Bose–Hubbard model on the honeycomb bilayer at filling 1/2

Each site of the infinite honeycomb bilayer (one layer directly above the other) holds any number of bosons, n = b†b. A site has 3 in-plane bonds and 1 interlayer bond.
H = −Σ_in-plane K_ij − 3 Σ_interlayer K_ij + Σ u_i, with K_ij = b_i†b_j + h.c. and u = 30n(n − 1).
Bound e, the lowest energy per site at mean density ⟨n⟩ = 1/2.

Bounds and percentage ranges are rounded outwards (lower ends down, upper ends up). Gaps and other percentages come from the printed numbers.

Anderson's bound writes H as a sum of overlapping cluster Hamiltonians h, each at least its lowest level. Single bonds need no chemical potential here. Each h conserves N = Σ n, so small N can be diagonalized (levels at or near the minimum are rounded down, to certified floors). For the tail of large N, h is bounded by a sum of one-site floors, since ±K_ij ≤ n_i + n_j.
An in-plane bond has h = −K₁₂ + (1/6)(u₁ + u₂). On |1, 1⟩, |2, 0⟩ (symmetrized) it is [0, −2; −2, 10]. For N = 0…2 the lowest levels are 0, −1.0001, −0.385. For whole n the floor is 5n² − 6n ≥ 9n − 10 on each end, so h ≥ 9N − 20, which is at least 7 from N = 3 on.
An interlayer bond has 3 times the h of an in-plane bond.
So e ≥ 3/2 × (−1.0001) + 1/2 × (−3.0003) ≥ −3.001.

For the star of bonds around a site, let h be 0.52u + 0.47n at the centre, plus the mean of 0.27u + 0.16n − 1.5K over its 3 in-plane neighbours, plus 0.21u + 0.28n − 1.5K for its interlayer neighbour. For N = 0…5 the lowest levels are 0, −1.393, −1.643, −1.6434, −1.393, 0.077. For whole n the floor is 15.6n² − 18.13n ≥ 5n − 7.53 on the centre, 2.7n² − (236/75)n ≥ 5n − 412/75 on each of 3 tips and 6.3n² − 7.52n ≥ 5n − 6.22 on one tip, so h ≥ 5N − 30.23, which is at least −0.23 from N = 6 on. The stars add up to H with u replaced by u + 0.91n, so e ≥ −0.455 − 1.6434 ≥ −2.099.

Trial states bound e from above. The best Gutzwiller product of one-site states that was found has probabilities P(0), P(1), … ≈ 0.503, 0.495, 0.002, <0.001, … with |⟨b⟩| = 0.55. From its unrounded amplitudes, on-site energy 0.159 and hopping −1.814 give e ≤ −1.655. Products of clusters of 2 sites, holding all the interlayer bonds, give −1.815. Those of 4 sites, holding 1/3 of the in-plane bonds and all the interlayer bonds, give −1.838.

In the table, a cluster's bonds first have equal weights within a class, each with its share of its ends. Then each u, n and bond gets its own weight. The chemical potential is optimized for every entry. Sectors up to the listed N are certified one by one, on symmetric states, which hold the lowest level by Perron–Frobenius. A double star is a bond and every bond that touches it. 'With all neighbours' adds every adjacent site, and all bonds among them. Gaps from the reweighted bounds to −1.838 are relative to T = 1.97, the size of the hopping energy in the cluster product.
clusters | sites | N ≤ | states in the largest sector | e ≥ (equal) | e ≥ (reweighted) | gap | seconds
bonds | 2, 2 | 24 | 13 | −3.001 | −3.001 | 59% | 0.2
4-rings | 4 | 6 | 24 | −2.256 | −2.256 | 21% | 0.04
stars | 5 | 8 | 136 | −2.100 | −2.099 | 13% | 0.2
two 4-rings on one bond | 6 | 9 | 518 | −2.115 | −2.077 | 12% | 0.3
double stars | 8, 8 | 11 | 6036 | −2.077 | −2.031 | 9.8% | 2
bonds with all neighbours | 8, 8 | 11 | 6036 | −2.067 | −2.006 | 8.5% | 2

Once averaged over the lattice's symmetries, a state has the same ⟨n⟩, ⟨u⟩ and ⟨K⟩ throughout each class, and reweighting exploits that. The optimum of the equally weighted bonds with all neighbours has these uncertified averages (leaving out a cluster whose bonds' best weights are nearly 0, where any missing share lies):
part | averages | its best share of the class's u or K
α: 2 sites of degree 4 | ⟨n⟩ = 0.49, ⟨u⟩ = 0.115 | 0.60
β: 6 sites of degree 2 | ⟨n⟩ = 0.50, ⟨u⟩ = 0.096 | 0.39
1 interlayer bond α–α | ⟨K⟩ = 0.79 | 0.70
6 in-plane bonds α–β | ⟨K⟩ = 0.55 | 0.99
3 interlayer bonds β–β | ⟨K⟩ = 0.91 | 0.29
After reweighting, ⟨u⟩ = 0.134 on sites, ⟨K⟩ = 0.82 on interlayer bonds and ⟨K⟩ = 0.61 on in-plane bonds. Leaving the weights of n, of u or of the bonds unoptimized gives −2.012, −2.029 or −2.066. With all weights free, also making equivalent sites agree on every P(n) up to n = 4 adds nothing visible. Thus −2.006 ≤ e ≤ −1.838, and the Gutzwiller bound is too high by 9.2% to 18% of T.

With the hopping scaled by s, using reweighted bonds with all neighbours:
s | e ≥ | Gutzwiller e ≤ | its largest |⟨b⟩|
1/4 | −0.475 | −0.384 | 0.51
1/2 | −0.969 | −0.788 | 0.53
3/4 | −1.479 | −1.211 | 0.54
5/4 | −2.548 | −2.119 | 0.56
3/2 | −3.105 | −2.602 | 0.57
2 | −4.259 | −3.624 | 0.59
As e is concave in s, the true hopping energy at s = 1 is at least (−4.259 + 1.838)/1 = −2.421 and at most (−1.838 + 0.475)/0.75 < −1.817.